# Selected configuration interaction with a rigorous bound on everything left out: one N–H σ bond and one N–O σ bond of oxaziridine

Oxaziridine (CH₃NO, SMILES C1NO1). Bond lengths in Å: N–O 1.42; N–H6 1.02. We keep 4 electrons in 4 localized RHF/cc-pVDZ orbitals, and freeze the other 20. Filled in the mean field: 1 = σ(N–O), 2 = σ(N–H6). Empty: 3 = σ*(N–O), 4 = σ*(N–H6). The exchange integrals (pq|pq) listed below are rounded up, to keep the repulsion positive.

H = Σ h_pq E_pq + ½ Σ (pq|rs) (E_pq E_rs − δ_qr E_ps), where E_pq = a†_p↑ a_q↑ + a†_p↓ a_q↓. It is defined by these rounded integrals, in units of 10 millihartree, with h_pq = h_qp and (pq|rs) = (qp|rs) = (rs|pq). Any others are zero.
h11 = −256, h22 = −251, h33 = −171, h44 = −146, h12 = −17, h13 = −18, h14 = −3, h23 = −7, h24 = −25, h34 = −4
(11|11) = 75, (11|22) = 45, (11|33) = 68, (11|44) = 42, (22|22) = 79, (22|33) = 49, (22|44) = 68, (33|33) = 69, (33|44) = 46, (44|44) = 66
(12|12) = 2, (13|13) = 20, (14|14) = 2, (23|23) = 3, (24|24) = 17, (34|34) = 3
(11|12) = 3, (11|13) = −4, (11|23) = 4, (11|24) = 10, (11|34) = 1, (22|12) = 1, (22|13) = 12, (22|14) = 2, (22|23) = 1, (22|24) = 6, (33|12) = 2, (33|14) = −1, (33|23) = 2, (33|24) = 13, (44|13) = 11, (44|14) = 2, (44|24) = 2, (44|34) = −1
(12|13) = 1, (12|14) = 1, (12|23) = 2, (12|24) = 1, (12|34) = 2, (13|14) = 1, (13|24) = 5, (13|34) = −1, (14|23) = 1, (14|24) = −1, (14|34) = 1, (23|24) = 1, (23|34) = 2, (24|34) = −1

Proved bounds are rounded outwards, and the gaps between them come from the printed numbers. Means, estimates and other approximate numbers below are rounded one at a time, so a list of them can miss its exact total in the last digit, and one that shows as zero may just be small.

Let E be the lowest energy of 4 electrons with total spin 0. Diagonalizing H among a few configurations gives an upper bound, and second-order perturbation theory estimates what the others add. The aim is to turn that estimate into a lower bound, without using any matrix element between two of the others. Write n1 = E_11, T12 = E_12 + E_21 and so on.

## A cheap bound that depends only on the occupations

Let δn = n − (2, 2, 0, 0), and let X_pq be δn_p for p = q and T_pq for p < q. Let W = ½ Σ (pq|rs) X_pq X_rs, summed over p ≤ q and r ≤ s. Then H − W is a one-electron operator, which is h plus the mean field's Hartree potential, less its Hartree energy and the self-interaction ½ Σ (pr|rq) E_pq:
H − W = −726 − 65.5 δn1 − 53.5 δn2 + 15.5 δn3 + 30 δn4 − 10.5 T12 − 1.5 T13 + 1.5 T23 + 1.5 T24 − 2.5 T34
Completing the square on each T in W leaves a screened repulsion between the δn alone. Rounded, with its diagonal lowered until an exact Cholesky factorization shows that W − W′ is a sum of squares, it is
W′ = 28.5 δn1² + 34 δn2² + 27 δn3² + 28 δn4² + 47 δn1 δn2 + 55 δn1 δn3 + 46 δn1 δn4 + 48 δn2 δn3 + 59 δn2 δn4 + 48 δn3 δn4
Squaring a_p ± a_q and its adjoint shows that ±T_pq is at most n_p + n_q, at most 4 − n_p − n_q, and so at most 2. Bound each T in H − W by the first of these if the mean field puts fewer than two electrons in p and q, by the second if it puts more, and otherwise by 2. Then H ≥ M, where
M = −735 − 55 δn1 − 43 δn2 + 13 δn3 + 27.5 δn4 + W′

From here on, write the occupations in a row, and measure energies from that of the mean-field determinant 2200, which is −684. M is −51 there, so it is a poor bound by itself. But it is positive for most occupations, and only one of the 19 ways to occupy the orbitals with this spin has M ≤ 0:
2200: −51

## Completing the square on the coupling

Let P project on some chosen occupations, with all their spin couplings, and Q on the rest. Take an energy L below the M of all the rest, and let D = Q (M − L) Q and C = Q H P. Then
H − L = (D + C)† D⁻¹ (D + C) + Q (H − M) Q + [P (H − L) P − C† D⁻¹ C].
The first two terms are nonnegative, so E ≥ L whenever the small matrix in brackets is. That matrix is second-order perturbation theory, with M in its denominators in place of the true energies. In each round below, the matrix in brackets was checked to be positive in exact arithmetic, and the upper bound, which is the lowest eigenvalue of PHP rounded up, was checked too. We stop if the two bounds differ by less than 1 millihartree plus 12% of the upper bound's size. Start with P as the occupations just listed.

## Round 1

P has one state. The upper bound is 0.00, and the highest L that works is −7.92. The lowest eigenvector x of the matrix in brackets has its main weights of about 1.00 on 2200.
For the main occupations outside P, the table shows the length v of the part of Hx that has them, the mean energy H̄ of that part, and how much it lowers the energy of x in perturbation theory and in the bound. The table has up to ten of them, those for which its last column is largest.

| occupations | v | H̄ | M | v²/(H̄ − L) | v²/(M − L) |
| --- | --- | --- | --- | --- | --- |
| 2110 | 1.41 | 81.0 | 18 | 0.02 | 0.08 |
| 2020 | 3.00 | 206.0 | 113 | 0.04 | 0.07 |
| 2011 | 1.41 | 177.0 | 100.5 | 0.01 | 0.02 |
| 2002 | 17.00 | 185.0 | 102 | 1.50 | 2.63 |
| 1111 | 9.17 | 207.7 | 92 | 0.39 | 0.84 |
| 1102 | 1.41 | 199.0 | 113.5 | 0.01 | 0.02 |
| 0220 | 20.00 | 178.0 | 87 | 2.15 | 4.21 |
| 0211 | 1.41 | 207.0 | 114.5 | 0.01 | 0.02 |
| 0202 | 2.00 | 273.0 | 156 | 0.01 | 0.02 |

Summed over everything outside P, with unrounded values, the energy of x is lowered by about 4.15 in perturbation theory and by 7.91 in the bound.
In the table, the difference is largest for 2002, 1111 and 0220, so move those into P.

## Round 2

P has five states. The upper bound is −4.02, and the highest L that works is −4.49. The lowest eigenvector x of the matrix in brackets has its main weights of about 0.98 on 2200.

Summed over everything outside P, with unrounded values, the energy of x is lowered by about 0.22 in perturbation theory and by 0.48 in the bound.
The two bounds are now close, so stop here.

## Result

So −688.49 ≤ E ≤ −688.02 is proved for this Hamiltonian. The window is 0.47 wide (about 4.7 millihartree), against the 4.02 by which the upper bound lies below the mean-field determinant. Diagonalizing in floating point gives E ≈ −688.24, which isn't part of the proof.

# The same method for one N–H σ bond and one N–O σ bond of oxaziridine with its N–O bond stretched to 1.60 Å

Oxaziridine (CH₃NO, SMILES C1NO1), with its N–O bond stretched from 1.42 to 1.60 Å. Bond lengths in Å: N–H6 1.02. We keep 4 electrons in 4 localized RHF/cc-pVDZ orbitals, and freeze the other 20. Filled in the mean field: 1 = σ(N–O), 2 = σ(N–H6). Empty: 3 = σ*(N–O), 4 = σ*(N–H6). The exchange integrals (pq|pq) listed below are rounded up, to keep the repulsion positive.

H = Σ h_pq E_pq + ½ Σ (pq|rs) (E_pq E_rs − δ_qr E_ps), where E_pq = a†_p↑ a_q↑ + a†_p↓ a_q↓. It is defined by these rounded integrals, in units of 10 millihartree, with h_pq = h_qp and (pq|rs) = (qp|rs) = (rs|pq). Any others are zero.
h11 = −231, h22 = −248, h33 = −172, h44 = −141, h12 = −13, h13 = −19, h14 = −2, h23 = −6, h24 = −22, h34 = −4
(11|11) = 67, (11|22) = 43, (11|33) = 61, (11|44) = 39, (22|22) = 79, (22|33) = 49, (22|44) = 68, (33|33) = 64, (33|44) = 45, (44|44) = 66
(12|12) = 2, (13|13) = 19, (14|14) = 2, (23|23) = 4, (24|24) = 17, (34|34) = 3
(11|12) = 2, (11|13) = −5, (11|23) = 3, (11|24) = 8, (11|34) = 1, (22|12) = 1, (22|13) = 13, (22|14) = 2, (22|23) = 1, (22|24) = 6, (33|12) = 2, (33|13) = 2, (33|23) = 2, (33|24) = 12, (44|13) = 12, (44|14) = 1, (44|24) = 1, (44|34) = −1
(12|13) = 1, (12|14) = 1, (12|23) = 2, (12|24) = 1, (12|34) = 2, (13|14) = 1, (13|24) = 5, (13|34) = −1, (14|23) = 1, (14|24) = −1, (14|34) = 1, (23|34) = 2, (24|34) = −1

Let E be the lowest energy of 4 electrons with total spin 0.

## A cheap bound that depends only on the occupations

Let δn = n − (2, 2, 0, 0), and let X_pq be δn_p for p = q and T_pq for p < q. Let W = ½ Σ (pq|rs) X_pq X_rs, summed over p ≤ q and r ≤ s. Then H − W is a one-electron operator, which is h plus the mean field's Hartree potential, less its Hartree energy and the self-interaction ½ Σ (pr|rq) E_pq:
H − W = −686 − 56 δn1 − 55 δn2 + 3 δn3 + 29 δn4 − 8 T12 − 3 T13 + 1.5 T14 + 0.5 T23 + T24 − 2 T34
Completing the square on each T in W leaves a screened repulsion between the δn alone. Rounded, with its diagonal lowered until an exact Cholesky factorization shows that W − W′ is a sum of squares, it is
W′ = 28 δn1² + 33 δn2² + 26 δn3² + 28.5 δn4² + 45 δn1 δn2 + 52 δn1 δn3 + 44 δn1 δn4 + 46 δn2 δn3 + 59 δn2 δn4 + 46 δn3 δn4
Squaring a_p ± a_q and its adjoint shows that ±T_pq is at most n_p + n_q, at most 4 − n_p − n_q, and so at most 2. Bound each T in H − W by the first of these if the mean field puts fewer than two electrons in p and q, by the second if it puts more, and otherwise by 2. Then H ≥ M, where
M = −698 − 48 δn1 − 47 δn2 + δn3 + 27 δn4 + W′

From here on, write the occupations in a row, and measure energies from that of the mean-field determinant 2200, which is −644. M is −54 there, so it is a poor bound by itself. But it is positive for most occupations, and only two of the 19 ways to occupy the orbitals with this spin have M ≤ 0:
2200: −54, 1210: −3

## Completing the square on the coupling

In each round below, the matrix in brackets was checked to be positive in exact arithmetic, and the upper bound, which is the lowest eigenvalue of PHP rounded up, was checked too. Start with P as the occupations just listed.

## Round 1

P has two states. The upper bound is 0.00, and the highest L that works is −9.81. The lowest eigenvector x of the matrix in brackets has its main weights of about 1.00 on 2200.

| occupations | v | H̄ | M | v²/(H̄ − L) | v²/(M − L) |
| --- | --- | --- | --- | --- | --- |
| 2110 | 0.29 | 69.0 | 7 | 0.00 | 0.01 |
| 2101 | 1.12 | 105.0 | 22.5 | 0.01 | 0.04 |
| 2020 | 3.90 | 175.0 | 94 | 0.08 | 0.15 |
| 2002 | 16.99 | 185.0 | 104 | 1.48 | 2.54 |
| 1201 | 1.34 | 99.0 | 33.5 | 0.02 | 0.04 |
| 1111 | 9.29 | 184.9 | 74.5 | 0.44 | 1.02 |
| 1102 | 1.45 | 189.0 | 109 | 0.01 | 0.02 |
| 0220 | 19.35 | 135.0 | 52 | 2.59 | 6.06 |
| 0211 | 1.41 | 175.0 | 90.5 | 0.01 | 0.02 |
| 0202 | 2.05 | 249.0 | 146 | 0.02 | 0.03 |

Summed over everything outside P, with unrounded values, the energy of x is lowered by about 4.66 in perturbation theory and by 9.91 in the bound.
In the table, the difference is largest for 2002 and 0220, so move those into P.

## Round 2

P has four states. The upper bound is −4.14, and the highest L that works is −5.33. The lowest eigenvector x of the matrix in brackets has its main weights of about 0.97 on 2200 and 0.02 on 0220.

| occupations | v | H̄ | M | v²/(H̄ − L) | v²/(M − L) |
| --- | --- | --- | --- | --- | --- |
| 2110 | 0.48 | 69.0 | 7 | 0.00 | 0.02 |
| 2101 | 0.49 | 105.0 | 22.5 | 0.00 | 0.01 |
| 2020 | 3.35 | 175.0 | 94 | 0.06 | 0.11 |
| 1201 | 1.67 | 99.0 | 33.5 | 0.03 | 0.07 |
| 1120 | 1.58 | 127.0 | 57 | 0.02 | 0.04 |
| 1111 | 7.58 | 180.3 | 74.5 | 0.31 | 0.72 |
| 1102 | 2.66 | 189.0 | 109 | 0.04 | 0.06 |
| 0211 | 2.17 | 175.0 | 90.5 | 0.03 | 0.05 |
| 0202 | 1.42 | 249.0 | 146 | 0.01 | 0.01 |
| 0022 | 3.99 | 322.0 | 214 | 0.05 | 0.07 |

Summed over everything outside P, with unrounded values, the energy of x is lowered by about 0.55 in perturbation theory and by 1.18 in the bound.
In the table, the difference is largest for 1111, so move that into P.

## Round 3

P has six states. The upper bound is −4.45, and the highest L that works is −4.94. The lowest eigenvector x of the matrix in brackets has its main weights of about 0.97 on 2200 and 0.02 on 0220.

Summed over everything outside P, with unrounded values, the energy of x is lowered by about 0.25 in perturbation theory and by 0.48 in the bound.
The two bounds are now close, so stop here.

## Result

So −648.94 ≤ E ≤ −648.45 is proved for this Hamiltonian. The window is 0.49 wide (about 4.9 millihartree), against the 4.45 by which the upper bound lies below the mean-field determinant. Diagonalizing in floating point gives E ≈ −648.70, which isn't part of the proof.

# The same method for 4 electrons in 4 orbitals of oxaziridine with its N–O bond stretched to 1.80 Å

Oxaziridine (CH₃NO, SMILES C1NO1), with its N–O bond stretched from 1.42 to 1.80 Å. Bond lengths in Å: C–N 1.43; C–O 1.39; N–H6 1.02. We keep 4 electrons in 4 localized RHF/cc-pVDZ orbitals, and freeze the other 20. Filled in the mean field: 1 = σ(C–N–O), 2 = σ(N–H6). Empty: 3 = σ*(N–O), 4 = σ*(N–H6). The exchange integrals (pq|pq) listed below are rounded up, to keep the repulsion positive.

H = Σ h_pq E_pq + ½ Σ (pq|rs) (E_pq E_rs − δ_qr E_ps), where E_pq = a†_p↑ a_q↑ + a†_p↓ a_q↓. It is defined by these rounded integrals, in units of 10 millihartree, with h_pq = h_qp and (pq|rs) = (qp|rs) = (rs|pq). Any others are zero.
h11 = −227, h22 = −241, h33 = −172, h44 = −135, h12 = −9, h13 = −14, h14 = −2, h23 = −5, h24 = −18, h34 = −3
(11|11) = 65, (11|22) = 38, (11|33) = 54, (11|44) = 35, (22|22) = 79, (22|33) = 49, (22|44) = 68, (33|33) = 60, (33|44) = 44, (44|44) = 66
(12|12) = 2, (13|13) = 14, (14|14) = 1, (23|23) = 4, (24|24) = 17, (34|34) = 3
(11|12) = 1, (11|13) = −8, (11|23) = 3, (11|24) = 7, (11|34) = 1, (22|12) = 1, (22|13) = 12, (22|14) = 1, (22|23) = 1, (22|24) = 6, (33|12) = 1, (33|13) = 3, (33|23) = 2, (33|24) = 12, (44|13) = 10, (44|14) = 1, (44|24) = 1
(12|14) = 1, (12|23) = 2, (12|34) = 1, (13|24) = 5, (14|23) = 1, (14|34) = 1, (23|34) = 2

Let E be the lowest energy of 4 electrons with total spin 0.

## A cheap bound that depends only on the occupations

Let δn = n − (2, 2, 0, 0), and let X_pq be δn_p for p = q and T_pq for p < q. Let W = ½ Σ (pq|rs) X_pq X_rs, summed over p ≤ q and r ≤ s. Then H − W is a one-electron operator, which is h plus the mean field's Hartree potential, less its Hartree energy and the self-interaction ½ Σ (pr|rq) E_pq:
H − W = −680 − 62 δn1 − 58 δn2 − 6.5 δn3 + 27.5 δn4 − 6 T12 − 5 T13 − 0.5 T14 + 1.5 T23 + 3 T24 − T34
Completing the square on each T in W leaves a screened repulsion between the δn alone. Rounded, with its diagonal lowered until an exact Cholesky factorization shows that W − W′ is a sum of squares, it is
W′ = 25 δn1² + 33 δn2² + 24.5 δn3² + 27.5 δn4² + 44 δn1 δn2 + 47 δn1 δn3 + 43 δn1 δn4 + 45 δn2 δn3 + 58 δn2 δn4 + 44 δn3 δn4
Squaring a_p ± a_q and its adjoint shows that ±T_pq is at most n_p + n_q, at most 4 − n_p − n_q, and so at most 2. Bound each T in H − W by the first of these if the mean field puts fewer than two electrons in p and q, by the second if it puts more, and otherwise by 2. Then H ≥ M, where
M = −700 − 56 δn1 − 52 δn2 − 7.5 δn3 + 26.5 δn4 + W′

From here on, write the occupations in a row, and measure energies from that of the mean-field determinant 2200, which is −644. M is −56 there, so it is a poor bound by itself. But it is positive for most occupations, and only two of the 19 ways to occupy the orbitals with this spin have M ≤ 0:
2200: −56, 1210: −5

## Completing the square on the coupling

In each round below, the matrix in brackets was checked to be positive in exact arithmetic, and the upper bound, which is the lowest eigenvalue of PHP rounded up, was checked too. Start with P as the occupations just listed.

## Round 1

P has two states. The upper bound is 0.00, and the highest L that works is −8.41. The lowest eigenvector x of the matrix in brackets has its main weights of about 0.99 on 2200.

| occupations | v | H̄ | M | v²/(H̄ − L) | v²/(M − L) |
| --- | --- | --- | --- | --- | --- |
| 2110 | 3.36 | 63.0 | 1 | 0.16 | 1.20 |
| 2101 | 2.22 | 107.0 | 25 | 0.04 | 0.15 |
| 2020 | 3.73 | 159.0 | 83 | 0.08 | 0.15 |
| 2002 | 16.93 | 189.0 | 111 | 1.45 | 2.40 |
| 1201 | 0.18 | 108.0 | 36 | 0.00 | 0.00 |
| 1111 | 9.84 | 181.2 | 76 | 0.51 | 1.15 |
| 1012 | 1.53 | 263.0 | 162 | 0.01 | 0.01 |
| 0220 | 15.34 | 145.0 | 51 | 1.53 | 3.96 |
| 0202 | 1.12 | 275.0 | 147 | 0.00 | 0.01 |
| 0121 | 0.81 | 248.0 | 132 | 0.00 | 0.00 |

Summed over everything outside P, with unrounded values, the energy of x is lowered by about 3.80 in perturbation theory and by 9.03 in the bound.
In the table, the difference is largest for 2110, 2002, 1111 and 0220, so move those into P.

## Round 2

P has seven states. The upper bound is −3.31, and the highest L that works is −3.72. The lowest eigenvector x of the matrix in brackets has its main weights of about 0.98 on 2200.

Summed over everything outside P, with unrounded values, the energy of x is lowered by about 0.17 in perturbation theory and by 0.41 in the bound.
The two bounds are now close, so stop here.

## Result

So −647.72 ≤ E ≤ −647.31 is proved for this Hamiltonian. The window is 0.41 wide (about 4.1 millihartree), against the 3.31 by which the upper bound lies below the mean-field determinant. Diagonalizing in floating point gives E ≈ −647.49, which isn't part of the proof.

# The same method for 6 electrons in 5 orbitals of the molecule COC1CO1

The molecule C₃H₆O₂ (SMILES COC1CO1, with its heavy atoms numbered from the left). Bond lengths in Å: C3–C4 1.46; C3–O5 1.39. We keep 6 electrons in 5 localized RHF/6-31G* orbitals, and freeze the other 34. Filled in the mean field: 1 = σ(C3–C4), 2 = σ(C3–O5), 3 = p(O5). Empty: 4 = σ*(C3–O5), 5 = σ*(C3–C4). The exchange integrals (pq|pq) listed below are rounded up, to keep the repulsion positive.

H = Σ h_pq E_pq + ½ Σ (pq|rs) (E_pq E_rs − δ_qr E_ps), where E_pq = a†_p↑ a_q↑ + a†_p↓ a_q↓. It is defined by these rounded integrals, in units of 10 millihartree, with h_pq = h_qp and (pq|rs) = (qp|rs) = (rs|pq). Any others are zero.
h11 = −290, h22 = −373, h33 = −316, h44 = −255, h55 = −202, h12 = −26, h14 = −14, h15 = −12, h23 = −1, h24 = 26, h25 = −12, h34 = −1
(11|11) = 69, (11|22) = 42, (11|33) = 34, (11|44) = 45, (11|55) = 61, (22|22) = 80, (22|33) = 63, (22|44) = 67, (22|55) = 42, (33|33) = 75, (33|44) = 54, (33|55) = 34, (44|44) = 65, (44|55) = 46, (55|55) = 60
(12|12) = 2, (14|14) = 2, (15|15) = 16, (23|23) = 5, (24|24) = 18, (25|25) = 2, (34|34) = 3, (45|45) = 3
(11|12) = 2, (11|14) = 3, (11|15) = 1, (11|24) = 6, (11|25) = 1, (11|45) = 3, (22|12) = 2, (22|14) = 3, (22|15) = 6, (22|24) = −8, (22|25) = 4, (22|45) = 1, (33|12) = 2, (33|14) = 2, (33|24) = −16, (33|25) = 3, (44|12) = 2, (44|14) = 3, (44|15) = 9, (44|24) = −1, (44|25) = 3, (44|45) = 1, (55|12) = 2, (55|14) = 2, (55|15) = 1, (55|24) = 7, (55|45) = 3
(12|14) = 1, (12|15) = −1, (12|25) = 1, (12|45) = 1, (14|15) = 1, (14|25) = 1, (14|45) = 2, (15|24) = 5, (23|34) = −3, (24|25) = −1, (24|45) = 1, (25|45) = 1

Let E be the lowest energy of 6 electrons with total spin 0.

## A cheap bound that depends only on the occupations

Let δn = n − (2, 2, 2, 0, 0), and let X_pq be δn_p for p = q and T_pq for p < q. Let W = ½ Σ (pq|rs) X_pq X_rs, summed over p ≤ q and r ≤ s. Then H − W is a one-electron operator, which is h plus the mean field's Hartree potential, less its Hartree energy and the self-interaction ½ Σ (pr|rq) E_pq:
H − W = −1233 − 44.5 δn1 − 56.5 δn2 − 13.5 δn3 + 31.5 δn4 + 31.5 δn5 − 16 T12 − T14 − 0.5 T15 − T23 − 5 T24 + 2 T25 − T34 + 6 T45
Completing the square on each T in W leaves a screened repulsion between the δn alone. Rounded, with its diagonal lowered until an exact Cholesky factorization shows that W − W′ is a sum of squares, it is
W′ = 30.5 δn1² + 31.5 δn2² + 27.5 δn3² + 25.5 δn4² + 26 δn5² + 41 δn1 δn2 + 36 δn1 δn3 + 41 δn1 δn4 + 55 δn1 δn5 + 48 δn2 δn3 + 54 δn2 δn4 + 44 δn2 δn5 + 45 δn3 δn4 + 39 δn3 δn5 + 45 δn4 δn5
Squaring a_p ± a_q and its adjoint shows that ±T_pq is at most n_p + n_q, at most 4 − n_p − n_q, and so at most 2. Bound each T in H − W by the first of these if the mean field puts fewer than two electrons in p and q, by the second if it puts more, and otherwise by 2. Then H ≥ M, where
M = −1252 − 28.5 δn1 − 39.5 δn2 − 12.5 δn3 + 25.5 δn4 + 25.5 δn5 + W′

From here on, write the occupations in a row, and measure energies from that of the mean-field determinant 22200, which is −1192. M is −60 there, so it is a poor bound by itself. But it is positive for most occupations, and only four of the 45 ways to occupy the orbitals with this spin have M ≤ 0:
22200: −60, 22110: −14, 22101: −7.5, 12201: −4.5

## Completing the square on the coupling

In each round below, the matrix in brackets was checked to be positive in exact arithmetic, and the upper bound, which is the lowest eigenvalue of PHP rounded up, was checked too. Start with P as the occupations just listed.

## Round 1

P has four states. The upper bound is −0.03, and the highest L that works is −9.23. The lowest eigenvector x of the matrix in brackets has its main weights of about 1.00 on 22200.

| occupations | v | H̄ | M | v²/(H̄ − L) | v²/(M − L) |
| --- | --- | --- | --- | --- | --- |
| 22020 | 2.97 | 142.0 | 48 | 0.06 | 0.15 |
| 21201 | 1.49 | 106.0 | 18.5 | 0.02 | 0.08 |
| 20220 | 17.99 | 201.0 | 82 | 1.54 | 3.55 |
| 20211 | 1.41 | 219.0 | 96.5 | 0.01 | 0.02 |
| 20202 | 1.99 | 264.0 | 124 | 0.01 | 0.03 |
| 12210 | 1.38 | 84.0 | 9 | 0.02 | 0.10 |
| 11211 | 9.17 | 207.7 | 64.5 | 0.39 | 1.14 |
| 02220 | 2.01 | 208.0 | 108 | 0.02 | 0.03 |
| 02211 | 1.40 | 174.0 | 74.5 | 0.01 | 0.02 |
| 02202 | 16.00 | 167.0 | 54 | 1.45 | 4.05 |

Summed over everything outside P, with unrounded values, the energy of x is lowered by about 3.53 in perturbation theory and by 9.19 in the bound.
In the table, the difference is largest for 20220, 11211 and 02202, so move those into P.

## Round 2

P has eight states. The upper bound is −3.40, and the highest L that works is −4.20. The lowest eigenvector x of the matrix in brackets has its main weights of about 0.98 on 22200.

| occupations | v | H̄ | M | v²/(H̄ − L) | v²/(M − L) |
| --- | --- | --- | --- | --- | --- |
| 22020 | 2.46 | 142.0 | 48 | 0.04 | 0.12 |
| 21210 | 1.20 | 113.0 | 8 | 0.01 | 0.12 |
| 21201 | 0.93 | 106.0 | 18.5 | 0.01 | 0.04 |
| 20211 | 3.15 | 219.0 | 96.5 | 0.04 | 0.10 |
| 20202 | 1.60 | 264.0 | 124 | 0.01 | 0.02 |
| 12210 | 1.61 | 84.0 | 9 | 0.03 | 0.20 |
| 11220 | 2.51 | 174.0 | 74 | 0.04 | 0.08 |
| 11202 | 2.57 | 185.0 | 68 | 0.03 | 0.09 |
| 02220 | 1.54 | 208.0 | 108 | 0.01 | 0.02 |
| 00222 | 3.66 | 370.0 | 200 | 0.04 | 0.07 |

Summed over everything outside P, with unrounded values, the energy of x is lowered by about 0.27 in perturbation theory and by 0.87 in the bound.
In the table, the difference is largest for 22020, 21210, 20211, 12210, 11220 and 11202, so move those into P.

## Round 3

P has 14 states. The upper bound is −3.57, and the highest L that works is −3.81. The lowest eigenvector x of the matrix in brackets has its main weights of about 0.98 on 22200.

Summed over everything outside P, with unrounded values, the energy of x is lowered by about 0.10 in perturbation theory and by 0.26 in the bound.
The two bounds are now close, so stop here.

## Result

So −1195.81 ≤ E ≤ −1195.57 is proved for this Hamiltonian. The window is 0.24 wide (about 2.4 millihartree), against the 3.57 by which the upper bound lies below the mean-field determinant. Diagonalizing in floating point gives E ≈ −1195.66, which isn't part of the proof.

# The same method for 6 electrons in 5 orbitals of the molecule COC1CO1 with its C3–O5 bond stretched to 1.80 Å

The molecule C₃H₆O₂ (SMILES COC1CO1, with its heavy atoms numbered from the left), with its C3–O5 bond stretched from 1.39 to 1.80 Å. Bond lengths in Å: C3–C4 1.48. We keep 6 electrons in 5 localized RHF/6-31G* orbitals, and freeze the other 34. Filled in the mean field: 1 = σ(C3–C4), 2 = p(C3) + p(O5), 3 = p(O5). Empty: 4 = σ*(C3–O5), 5 = σ*(C3–C4). The exchange integrals (pq|pq) listed below are rounded up, to keep the repulsion positive.

H = Σ h_pq E_pq + ½ Σ (pq|rs) (E_pq E_rs − δ_qr E_ps), where E_pq = a†_p↑ a_q↑ + a†_p↓ a_q↓. It is defined by these rounded integrals, in units of 5 millihartree, with h_pq = h_qp and (pq|rs) = (qp|rs) = (rs|pq). Any others are zero.
h11 = −549, h22 = −586, h33 = −596, h44 = −447, h55 = −369, h12 = 27, h14 = −27, h15 = 7, h24 = −51, h25 = 25, h34 = −2, h45 = 13
(11|11) = 141, (11|22) = 69, (11|33) = 61, (11|44) = 93, (11|55) = 124, (22|22) = 122, (22|33) = 120, (22|44) = 90, (22|55) = 71, (33|33) = 150, (33|44) = 82, (33|55) = 64, (44|44) = 110, (44|55) = 89, (55|55) = 122
(12|12) = 2, (14|14) = 6, (15|15) = 30, (23|23) = 6, (24|24) = 22, (25|25) = 3, (34|34) = 3, (35|35) = 1, (45|45) = 5
(11|12) = −1, (11|14) = 5, (11|15) = 5, (11|24) = −14, (11|25) = 3, (11|45) = 7, (22|12) = −3, (22|14) = 5, (22|15) = −1, (22|24) = 22, (22|25) = −9, (22|34) = 1, (22|45) = −1, (33|12) = −3, (33|14) = 5, (33|15) = −5, (33|24) = 29, (33|25) = −10, (33|34) = 1, (33|45) = −3, (44|12) = −1, (44|14) = 6, (44|15) = 17, (44|24) = −8, (44|25) = −4, (44|45) = 3, (55|12) = −2, (55|14) = 3, (55|15) = −3, (55|24) = −11, (55|25) = 3, (55|45) = 6
(12|14) = −2, (12|15) = 3, (12|25) = 1, (12|45) = −2, (14|15) = 1, (14|25) = −2, (14|45) = 4, (15|24) = −9, (15|45) = −1, (23|34) = 3, (23|35) = −1, (24|25) = −4, (24|45) = −4, (25|45) = −1, (34|35) = −1

Let E be the lowest energy of 6 electrons with total spin 0.

## A cheap bound that depends only on the occupations

Let δn = n − (2, 2, 2, 0, 0), and let X_pq be δn_p for p = q and T_pq for p < q. Let W = ½ Σ (pq|rs) X_pq X_rs, summed over p ≤ q and r ≤ s. Then H − W is a one-electron operator, which is h plus the mean field's Hartree potential, less its Hartree energy and the self-interaction ½ Σ (pr|rq) E_pq:
H − W = −2130 − 96.5 δn1 − 41.5 δn2 − 14 δn3 + 10 δn4 + 68.5 δn5 + 15 T12 − 2 T14 + 1.5 T15 + 16 T24 − 3 T25 + 1.5 T34 + 16.5 T45
Completing the square on each T in W leaves a screened repulsion between the δn alone. Rounded, with its diagonal lowered until an exact Cholesky factorization shows that W − W′ is a sum of squares, it is
W′ = 60.5 δn1² + 42 δn2² + 47.5 δn3² + 42.5 δn4² + 53.5 δn5² + 85 δn1 δn2 + 82 δn1 δn3 + 90 δn1 δn4 + 109 δn1 δn5 + 76 δn2 δn3 + 83 δn2 δn4 + 85 δn2 δn5 + 77 δn3 δn4 + 82 δn3 δn5 + 92 δn4 δn5
Squaring a_p ± a_q and its adjoint shows that ±T_pq is at most n_p + n_q, at most 4 − n_p − n_q, and so at most 2. Bound each T in H − W by the first of these if the mean field puts fewer than two electrons in p and q, by the second if it puts more, and otherwise by 2. Then H ≥ M, where
M = −2178 − 81.5 δn1 − 26.5 δn2 − 14 δn3 − 6.5 δn4 + 52 δn5 + W′

From here on, write the occupations in a row, and measure energies from that of the mean-field determinant 22200, which is −2065. M is −113 there, so it is a poor bound by itself. But it is positive for most occupations, and only twelve of the 45 ways to occupy the orbitals with this spin have M ≤ 0:
22200: −113, 22110: −92.5, 22101: −28, 22020: −46, 21210: −91.5, 21201: −24, 21120: −70, 21111: −0.5, 20220: −67, 12210: −25, 12120: −4.5, 11220: −6.5

## Completing the square on the coupling

In each round below, the matrix in brackets was checked to be positive in exact arithmetic, and the upper bound, which is the lowest eigenvalue of PHP rounded up, was checked too. Start with P as the occupations just listed.

## Round 1

P has 13 states. The upper bound is −2.65, and the highest L that works is −20.02. The lowest eigenvector x of the matrix in brackets has its main weights of about 0.88 on 22200, 0.02 on 21210, 0.03 on 21201 and 0.06 on 20220.

| occupations | v | H̄ | M | v²/(H̄ − L) | v²/(M − L) |
| --- | --- | --- | --- | --- | --- |
| 22011 | 3.07 | 303.0 | 20.5 | 0.03 | 0.23 |
| 20211 | 19.82 | 274.0 | 5.5 | 1.34 | 15.39 |
| 20202 | 4.81 | 384.0 | 86 | 0.06 | 0.22 |
| 11211 | 17.30 | 279.4 | 49 | 1.00 | 4.34 |
| 10221 | 7.82 | 399.0 | 75.5 | 0.15 | 0.64 |
| 02220 | 6.41 | 295.0 | 89 | 0.13 | 0.38 |
| 02211 | 2.88 | 304.0 | 127.5 | 0.03 | 0.06 |
| 02202 | 27.37 | 357.0 | 174 | 1.99 | 3.86 |
| 01212 | 4.62 | 447.0 | 199.5 | 0.05 | 0.10 |
| 00222 | 7.25 | 545.0 | 228 | 0.09 | 0.21 |

Summed over everything outside P, with unrounded values, the energy of x is lowered by about 4.88 in perturbation theory and by 25.51 in the bound.
In the table, the difference is largest for 20211 and 11211, so move those into P.

## Round 2

P has 16 states. The upper bound is −4.01, and the highest L that works is −9.96. The lowest eigenvector x of the matrix in brackets has its main weights of about 0.97 on 22200 and 0.02 on 20220.

| occupations | v | H̄ | M | v²/(H̄ − L) | v²/(M − L) |
| --- | --- | --- | --- | --- | --- |
| 22011 | 2.63 | 303.0 | 20.5 | 0.02 | 0.23 |
| 20202 | 4.67 | 384.0 | 86 | 0.06 | 0.23 |
| 12111 | 0.92 | 256.0 | 48 | 0.00 | 0.01 |
| 12021 | 1.98 | 411.0 | 96.5 | 0.01 | 0.04 |
| 11202 | 1.08 | 310.0 | 112.5 | 0.00 | 0.01 |
| 10221 | 7.12 | 399.0 | 75.5 | 0.12 | 0.59 |
| 02220 | 6.40 | 295.0 | 89 | 0.13 | 0.41 |
| 02202 | 28.62 | 357.0 | 174 | 2.23 | 4.45 |
| 01212 | 1.30 | 447.0 | 199.5 | 0.00 | 0.01 |
| 00222 | 5.14 | 545.0 | 228 | 0.05 | 0.11 |

Summed over everything outside P, with unrounded values, the energy of x is lowered by about 2.65 in perturbation theory and by 6.13 in the bound.
In the table, the difference is largest for 10221 and 02202, so move those into P.

## Round 3

P has 18 states. The upper bound is −6.39, and the highest L that works is −7.49. The lowest eigenvector x of the matrix in brackets has its main weights of about 0.96 on 22200 and 0.02 on 20220.

| occupations | v | H̄ | M | v²/(H̄ − L) | v²/(M − L) |
| --- | --- | --- | --- | --- | --- |
| 22011 | 2.85 | 303.0 | 20.5 | 0.03 | 0.29 |
| 20202 | 4.39 | 384.0 | 86 | 0.05 | 0.21 |
| 20121 | 0.66 | 458.0 | 30 | 0.00 | 0.01 |
| 12201 | 1.78 | 201.0 | 25.5 | 0.02 | 0.10 |
| 12111 | 1.02 | 256.7 | 48 | 0.00 | 0.02 |
| 12021 | 2.13 | 411.0 | 96.5 | 0.01 | 0.04 |
| 11202 | 2.72 | 310.0 | 112.5 | 0.02 | 0.06 |
| 02220 | 6.00 | 295.0 | 89 | 0.12 | 0.37 |
| 01212 | 2.66 | 447.0 | 199.5 | 0.02 | 0.03 |
| 00222 | 6.13 | 545.0 | 228 | 0.07 | 0.16 |

Summed over everything outside P, with unrounded values, the energy of x is lowered by about 0.35 in perturbation theory and by 1.33 in the bound.
In the table, the difference is largest for 22011, 20202, 12201, 02220 and 00222, so move those into P.

## Round 4

P has 23 states. The upper bound is −6.63, and the highest L that works is −6.80. The lowest eigenvector x of the matrix in brackets has its main weights of about 0.96 on 22200 and 0.02 on 20220.

Summed over everything outside P, with unrounded values, the energy of x is lowered by about 0.07 in perturbation theory and by 0.20 in the bound.
The two bounds are now close, so stop here.

## Result

So −2071.80 ≤ E ≤ −2071.63 is proved for this Hamiltonian. The window is 0.17 wide (about 0.85 millihartree), against the 6.63 by which the upper bound lies below the mean-field determinant. Diagonalizing in floating point gives E ≈ −2071.69, which isn't part of the proof.